Sturmian bounds for Li₅H₅¹⁹⁺ as a pentagonal antiprism

Nuclei 1–5 (charge 1) are at height z = 0.48, 0.68 from the z axis, at azimuths 0°, 72°, …, 288°; nuclei 6–10 (charge 3) are at height z = −0.48, 0.68 from the z axis, at azimuths 36°, 108°, …, 324°. They are held fixed. An electron in ℝ³, at distances r₁, …, r₁₀ from them, has H = −½Δ − 1/r₁ − … − 1/r₅ − 3/r₆ − … − 3/r₁₀ in atomic units. We enclose its ground energy E.

Bounds are rounded outwards (lower ones down, upper ones up), and the ratios Mv/v up for E's lower bound and down for its upper one. Gaps and percentages of −E come from the printed bounds.

The point group C₅v makes the sites within {1–5} and {6–10} equivalent. The table gives the distances Rᵢⱼ, the potential of the other charges Zⱼ, and ⟨H⟩ (rounded up) in each nucleus's own 1s orbital. Distances, overlaps and matrices are shown rounded, but used unrounded.
site | to 1–5 | to 6–10 | Σ Zⱼ/Rᵢⱼ | 1s energy
1 | 0.799 (×2), 1.29 (×2) | 1.05 (×2), 1.46 (×2), 1.66 | 15.7 | −12.8
6 | 1.05 (×2), 1.46 (×2), 1.66 | 0.799 (×2), 1.29 (×2) | 16.0 | −20.2
Site 6 gives E ≤ −20.2, and merging all 20 units of charge gives E ≥ −200.

In the inner product of −½Δ + k²/2, k/rᵢ = Σₙ Pᵢₙ/n, where Pᵢₙ projects on the n² Sturmians of shell n about site i (hydrogen orbitals, all with exponent k). So H ≥ −k²/2 exactly when K = Σ ZᵢPᵢₙ/n is at most k (Birman–Schwinger). Past shell N, replacing 1/n by 1/(N+1) raises K and gives a lower bound on E, while replacing it by 0 gives an upper bound. As Σₙ Pᵢₙ = 1, either leaves a finite matrix.

For N = 1, K ≤ 10 + ½Σ ZᵢPᵢ₁, and that sum's nonzero eigenvalues are those of Mᵢⱼ = S(Rᵢⱼ)Zⱼ, with the overlap S(R) = (1+kR)e^(−kR). For a positive v, the top one lies between the least and greatest (Mv)ᵢ/vᵢ (Collatz–Wielandt). At k = 11.7, S(0.799) = 0.00090 and the rest are under 0.0005. With v = 1 the greatest ratio is 3.006. So K ≤ 10 + 3.006/2 ≤ 11.7, and E ≥ −68.445.
For the upper bound, K ≥ Σ ZᵢPᵢ₁. At k = 4.1, S(0.799) = 0.161, S(1.05) = 0.072, S(1.29) = 0.031, S(1.46) = 0.018 and S(1.66) = 0.0085. With v = 1 on {6–10} alone the least ratio is 4.156. So K reaches 4.156 ≥ 4.1, and E ≤ −8.405.

More shells, with k tuned, give these bounds in interval arithmetic. Only functions invariant under C₅v are needed, as the ground state is positive.
N | functions | tail 20/(N+1) | lower | upper | gap/(−E) | time
1 | 2 | 10 | −66.2 | −8.6 | 248% | 10 ms
2 | 8 | 20/3 | −37.9 | −12.5 | 109% | 10 ms
3 | 20 | 5 | −27.8 | −16.8 | 47% | 10 ms
4 | 40 | 4 | −24.6 | −20.1 | 19% | 20 ms
6 | 112 | 20/7 | −23.47 | −22.76 | 3.1% | 30 ms
8 | 240 | 20/9 | −23.32 | −23.07 | 1.1% | 60 ms
12 | 728 | 20/13 | −23.252 | −23.180 | 0.31% | 0.5 s
16 | 1632 | 20/17 | −23.237 | −23.207 | 0.13% | 2.8 s
17 | 1938 | 10/9 | −23.235 | −23.210 | 0.11% | 4.2 s
From N = 8 to 17 the gap falls like N^−3.1. The upper bound passes site 6's −20.2 by N = 6. An uncertified Ritz calculation in 511 Gaussians gives −23.225.

A cut only misprices the weight beyond it. Here, uncertified, are the N = 17 trial state's weights ⟨Pᵢₙ⟩ in percent, the Gaussians' ⟨1/rᵢ⟩ = −∂E/∂Zᵢ, and the same derivative of the N = 2 lower bound.
site | n=1 | 2 | 3 | 4 | 5 | 6 | 7 | n>7 | ⟨1/rᵢ⟩ | at N=2
1 | 0.2 | 2.0 | 9.5 | 24.2 | 31.1 | 18.9 | 6.6 | 7.5 | 0.855 | 2.82
6 | 11.5 | 17.6 | 24.2 | 23.6 | 13.7 | 5.1 | 1.5 | 2.8 | 1.53 | 3.97
So ⟨−½Δ⟩ ≈ −23.22 + 5×0.855 + 15×1.53 ≈ 4.0. Cutting only some sites from 12 shells to 2 drops the lower bound from −23.26 to −29.86 for {6–10} (28% of −E) and −26.27 for {1–5} (13%).

Changing the charge of {6–10}, at N = 12:
charge | E
0.75 | [−8.1152, −8.1121]
1.5 | [−12.4980, −12.4896]
2.25 | [−17.663, −17.634]
3 | [−23.252, −23.180]
3.75 | [−29.16, −29.00]
4.5 | [−35.40, −35.07]
E is concave in it, with slope −5⟨1/r₆⟩. So the chords from 3 to 2.25 and 3.75 prove 1.4 ≤ ⟨1/r₆⟩ ≤ 1.60.